Lowest energy at 10 flux quanta per cell in a rectangular lattice with plane group pg

A spinless charge in the infinite plane has H = (−i∇ − A)² + V, with

V = −0.2 C₁ + 0.2 C₂ + 0.2 C₃
C₁ = cos x
C₂ = sin x sin y
C₃ = sin 2x cos y

The coordinates are the phases bᵢ·r of the cell's reciprocal basis, so ∇² = ∂x² + 2∂y², with energies in units of ħ²b₁²/2m. Reciprocal vectors G = (h, j) have integer entries, and |G|² = h² + 2j². Lengths are in units of 1/b₁. The field B = curl A is uniform, and B times the cell's area is 2π × 10. Bound the bottom E₀ of the spectrum.

Bounds are rounded outwards (lower ones down, upper ones up) unless marked ≈, and the factors exp(−X/2) and √(1 − exp(−X)) below are rounded up. Percentages come from the printed numbers.

The cell's area is 4π²/√2, so B ≈ 2.2507908, and without V the Landau levels are (2n + 1)B. Term by term V ≥ −(0.2×1 + 0.2×1 + 0.2×1) = −0.6, and subdividing the cell proves V ≥ v = −0.389. Hence E₀ ≥ B + v ≥ 1.861. By the diamagnetic inequality, E₀ is also at least its value with no field, which plane waves put above −0.025. To mix the two, let K = (−i∇ − A)² ≥ B and write H = 0.9K + (0.1K + V). The bracket is at least the bottom of −0.1∇² + V, which plane waves put above −0.143. So E₀ ≥ 0.9B − 0.143 ≥ 1.882, better than either.

Let P project on the lowest Landau level. It turns a wave exp(iG·r) into exp(−X/2) times a unitary, with X = |G|²/2B. These are the waves of V and V²:

wave | G² | sum of coefficients' sizes ≤ | X | exp(−X/2) ≤
C₁ | 1 | 1 | 0.222 | 0.895
C₂ | 3 | 1 | 0.666 | 0.717
C₃ | 6 | 1 | 1.333 | 0.514
C₄ = sin x cos y | 3 | 1 | 0.666 | 0.717
C₅ = cos 2x | 4 | 1 | 0.889 | 0.642
C₆ = sin 2x sin y | 6 | 1 | 1.333 | 0.514
C₈ = cos x sin 2y | 9 | 1 | 1.999 | 0.369
C₉ = sin 3x cos y | 11 | 1 | 2.444 | 0.295
C₁₀ = cos 2x cos 2y | 12 | 1 | 2.67 | 0.264
C₁₁ = cos 4x | 16 | 1 | 3.55 | 0.170
C₁₂ = cos 3x sin 2y | 17 | 1 | 3.78 | 0.152
C₁₃ = cos 4x cos 2y | 24 | 1 | 5.33 | 0.070

So ‖PVP‖ ≤ 0.2×0.895 + 0.2×0.717 + 0.2×0.514 = 0.4252. Each wave leaks out of the level with amplitude √(1 − exp(−X)), so the squared coupling to higher levels is at most (0.2×0.447 + 0.2×0.698 + 0.2×0.859)² ≤ 0.161. It's also at most ‖PV²P‖, and
V² = 0.04 − 0.04 C₄ + 0.01 C₅ − 0.04 C₆ + 0.02 C₈ − 0.04 C₉ + 0.01 C₁₀ − 0.01 C₁₁ − 0.02 C₁₂ − 0.01 C₁₃
makes that at most 0.04 + 0.04×0.717 + 0.01×0.642 + 0.04×0.514 + 0.02×0.369 + 0.04×0.295 + 0.01×0.264 + 0.01×0.17 + 0.02×0.152 + 0.01×0.07 ≤ 0.123. The two blocks of H are at least B − 0.4252 ≥ 1.8255 and 3B + v ≥ 6.3633. The 2×2 matrix with that diagonal and squared coupling 0.123 gives E₀ ≥ 1.798, which is no improvement. From above, the level's Gaussian state damps each wave by exp(−X). Centred at (1/6, 4/3)π, where C₁ ≈ 0.87, C₂ ≈ −0.43 and C₃ ≈ −0.43, it gives E₀ ≤ 2.045.

The unitaries for (1, 0) and (0, 1) commute up to exp(±2πi × 1/10), so they reduce to 10×10 clock and shift matrices, times phases exp(iθ₁) and exp(iθ₂). Now let P keep N levels. At each θ, Ritz's method gives an upper bound. Any E < (2N + 1)B + v is a lower one if no eigenvalue falls below it on subtracting [PV²P − (PVP)²]/[(2N + 1)B + v − E] (Schur). The best state's energy is stationary in θ, so a grid of half-spacing δ misses it by at most ½Σ|V(G)|(|h| + |j|)²δ² ≈ 1.40δ², an allowance that the lower bounds include.

N | (2N + 1)B + v | E₀ ≥ | E₀ ≤ | width/(B − E₀) | allowance for θ | time
1 | 6.36 | 2.0153 | 2.0179 | 1.1% | 4.7×10⁻⁵ | 0.5 s
2 | 10.86 | 2.01620 | 2.01707 | 0.37% | 4.7×10⁻⁵ | 0.7 s
4 | 19.87 | 2.016313 | 2.016391 | 0.033% | 4.7×10⁻⁵ | 1.3 s
8 | 37.87 | 2.016315 | 2.016363 | 0.020% | 4.7×10⁻⁵ | 4.5 s

So 2.016315 ≤ E₀ ≤ 2.016363, and the lattice lowers the energy by between 0.234427 and 0.234476. The lowest level's upper bound alone finds 99% of the proved 0.234427. At other fields:

flux quanta | B | E₀ | B − E₀
0 | 0 | [−0.025, −0.024] | [0.024, 0.025]
5 | 1.1254 | [0.937, 0.938] | [0.187, 0.189]
10 | 2.2507908 | [2.016315, 2.016363] | [0.234427, 0.234476]
20 | 4.5016 | [4.219, 4.221] | [0.280, 0.283]